Delsarte–Yudin bounds for 60 particles on the sphere S¹⁴ with the Yukawa repulsion exp(−3r)/r

N = 60 classical particles lie on the unit sphere in ℝ¹⁵, and r is the chord between two. The energy E sums exp(−3r)/r over all 1770 pairs, and E₀ is its minimum.

Bounds are rounded outwards (lower ones down, upper ones up). Gaps come from the printed bounds, and shares of the gap are rounded so that they add up.

Write exp(−3r)/r as f(t), with t = x·y = 1 − r²/2. The zonal polynomials of S¹⁴ are P₁ = t, P₂ = (15t² − 1)/14, P₃ = (17t³ − 3t)/14, P₄ = (323t⁴ − 102t² + 3)/224, … By the addition theorem, each structure factor S_k = 1 + (1/30) Σ_pairs P_k(t) is a sum of squares. For h = Σ c_k P_k,
E = 1800 c₀ − 30 h(1) + Σ_pairs (f − h) + 30 Σ_(k≥1) c_k S_k,
so E₀ ≥ 1800 c₀ − 30 h(1) if h ≤ f and c₁, c₂, … ≥ 0.

Where should h touch f? The uniform moments are ⟨t^j⟩ = 0, 1/15, 0, 1/85, … If S₁ to S_m vanished, a particle's 59 partners would have Σ t^j = 60⟨t^j⟩ − 1 = −1, 3, −1, −5/17, … up to j = m. Rule m, the Gauss or Radau quadrature for these sums, puts w partners at each root t of a polynomial. As f's derivatives are nonnegative, its Hermite interpolant there is an h ≤ f. Each has c_k ≥ 0, and proves E₀ ≥ 30 Σ w f. The last column is the rule's own 1 + Σ w P_(m+1)(t), which no real configuration can make negative. All entries are calculated from the unrounded t and w.
m | polynomial | t (w) | f(t) | lower bound | S_(m+1)
1 | 59t + 1 | −0.017 (59) | 0.009721 | 17.20 | −3.2
2 | (t + 1)(29t − 1) | −1 (2.93), 1/29 (56.07) | 0.001239, 0.01113 | 18.83 | −2.3
3 | 22t² + 7t − 1 | −0.425 (13.74), 0.107 (45.26) | 0.003741, 0.01358 | 19.976 | 1.1
At m = 4 the rule needs w = −5.0 at t = −1. Rule 3 has S₅ = 1.4, S₆ = 0.93, S₇ = 0.85, S₈ = 1.0, S₉ = 1.0, and nothing negative up to k = 16, so by duality those degrees add nothing.

For an explicit h of degree 3, round the nodes to −0.4, −0.4, 0.1, 0.1 (doubled where h is tangent). Calculated unrounded and shown to 6 decimals, f's divided differences are
order 0: 0.003947, 0.003947, 0.013316, 0.013316
order 1: 0.008486, 0.018737, 0.037172
order 2: 0.020502, 0.03687
order 3: 0.032738
h = 0.003947 + 0.008486(t + 0.4) + 0.020502(t + 0.4)² + 0.032738(t + 0.4)²(t − 0.1)
= 0.010098 + 0.027507t + 0.043418t² + 0.032738t³
= 0.012993 + 0.033284 P₁ + 0.040523 P₂ + 0.02696 P₃.
Here f − h = (t + 0.4)²(t − 0.1)² f⁽⁴⁾(ξ)/24 ≥ 0, h(1) = 0.11376 and E₀ ≥ 19.97.

The best of 1000 numerical descents has, numerically, 7 kinds of site, with t from −0.618 to 0.211. Its verified energy gives 19.976 ≤ E₀ ≤ 20.086. Random positions average 25.046, so the correlation energy (the amount that the upper bound saves) is 4.960. Relative to the correlation energy, the gap is 58% at degree 1, 25% at 2 and 2.2% at 3.

Of the remaining gap of 0.110, Σ (f − h) supplies 43.1% (all shares are uncertified, and from unrounded values). Here the trial's pairs are assigned to the relaxed optimum's nearest shell in t:
r | partners, relaxed | partners, trial | share of gap
1.336 | 45.3 | 43.1 | 17.0%
1.688 | 13.7 | 15.9 | 26.1%
The S_k supply 56.9%. Forbidding P_k at degree 3 adds the last column to the relative gap. A 0 means zero within the solvers' tolerance.
k | c_k | relaxed S_k | trial S_k | share of gap | loss
1 | 0.0333 | 0 | 8.1×10⁻⁶ | under 0.1% | 277%
2 | 0.0407 | 0 | 0.0075 | 8.3% | 56%
3 | 0.0264 | 0 | 0.067 | 48.6% | 23%

No slack term can exceed the gap, so a ground state has every r ≥ 0.69 (by interval bounds on the last f − h; the trial's least is 1.256) and S₁ ≤ 0.110/(30c₁) ≤ 0.12, or |Σx| ≤ 2.7.